Ground state of 14 particles with the Coulomb repulsion 1/r on a cone

14 identical classical particles lie on the cone z = 0.5ρ, ρ ≤ 1 (ρ is the distance from the z axis). Each of the 91 pairs adds v = 1/r, with r the straight-line distance. Enclose the lowest energy E₀ over all configurations.

Bounds, including the cost of any other n, are rounded outwards (lower ones down, upper ones up). Gaps come from the printed bounds.

The tangent in r² at r = 1.47 gives v ≥ 1.0204 − 0.15741r² (rounded outwards). All points lie in a ball of squared radius 1, so Σ_pairs r² ≤ 196, and E₀ ≥ 62.0. A regular 14-gon at ρ = 1 has the distances 0.445, 0.868, 1.247, 1.564, 1.802, 1.95, 2. Unrounded, they give v = 2.2470, 1.1524, 0.80194, 0.63952, 0.55496, 0.51286, 0.50000, so E₀ ≤ 86.23.

The best of 600 numerical descents (point group C13v), with its particles grouped by place on the meridian, and with distances and energies from the unrounded positions:
particles | ρ | z | azimuths φ (°) | nearest r | Σv within
1 | 0 | 0 | – | 1.118 | 0
13 | 1 | 0.5 | 0 28 55 83 111 138 166 194 222 249 277 305 332 | 0.479 | 72.3473
Pairs between rows add 11.6276. The total, verified and rounded up, gives E₀ ≤ 83.9749.

Let K(x, x′) = Σ_m K_m(s, s′) cos m(φ − φ′), s being the place on the meridian. If each K_m is a positive semidefinite form in a few functions of s, then Σ_ij K, with i = j included, is a sum of squares. Subtracting it and sharing the one-body terms among the pairs gives E₀ ≥ 91 min [v − 2K(x, x′) + W(x) + W(x′)] with W = −K(x, x)/13. With functions adapted to the trial configuration above, a semidefinite program picks K at sampled positions, and the minimum is then bounded rigorously on small cells that cover all positions. Its dual, the relaxed optimum, is a pair distribution that no configuration need have. The table gives its (uncertified) particle count and mean z in zones cut midway between the rows above. Gaps are relative to 14a|v′(a)| = 29.2, with a = 0.479 the median nearest distance.
functions for m = 0, 1, … | relaxed optimum | lower bound | gap | seconds
3 1 1 1 | 0.02 at 0.1, 13.98 at 0.5 | 76.02 | 27% | 4.0
4 2 2 1 1 1 | 1 at ≈0, 13 at 0.5 | 81.04 | 10% | 4.2
5 4 3 2 2 1 1 1 1 | 1 at ≈0, 13 at 0.5 | 83.528 | 1.5% | 4.4
7 5 5 4 3 3 3 2 2 1 1 1 1 | 1 at ≈0, 13 at 0.5 | 83.9697 | 0.018% | 6.4

A harmonic costs nothing on a thin ring where its own sum vanishes. On the trial's largest row, the unrounded angles give Σ_ij cos m(φ − φ′) = 0 for m = 1 to 12. Most of the best kernel's gap of 0.0052 is lost in passing from sampled positions to whole cells.

The number n of particles with z < 0.25 is 1 in the trial and 1 in the best kernel's relaxed optimum. Once n is fixed, pairs with two, one or no particles there can have separate minima. For n = 1 a new kernel gives 13 × 0.8926458 + 78 × 0.9277696 ≥ 83.9704. One more kernel is made for n = 0 and one for n = 2 to 14 together (14 s in all), and each n takes the best bound from any kernel, the earlier ones included:
n | E, at least
0 | 85.1867
1 | 83.9704
2 | 84.3975
3 | 84.9846
4 to 14 | 85.5125
Every ground state thus has n = 1, and any other n costs at least 0.42 more. In all, 83.9704 ≤ E₀ ≤ 83.9749, a gap of 0.015% against the tangent's 75%.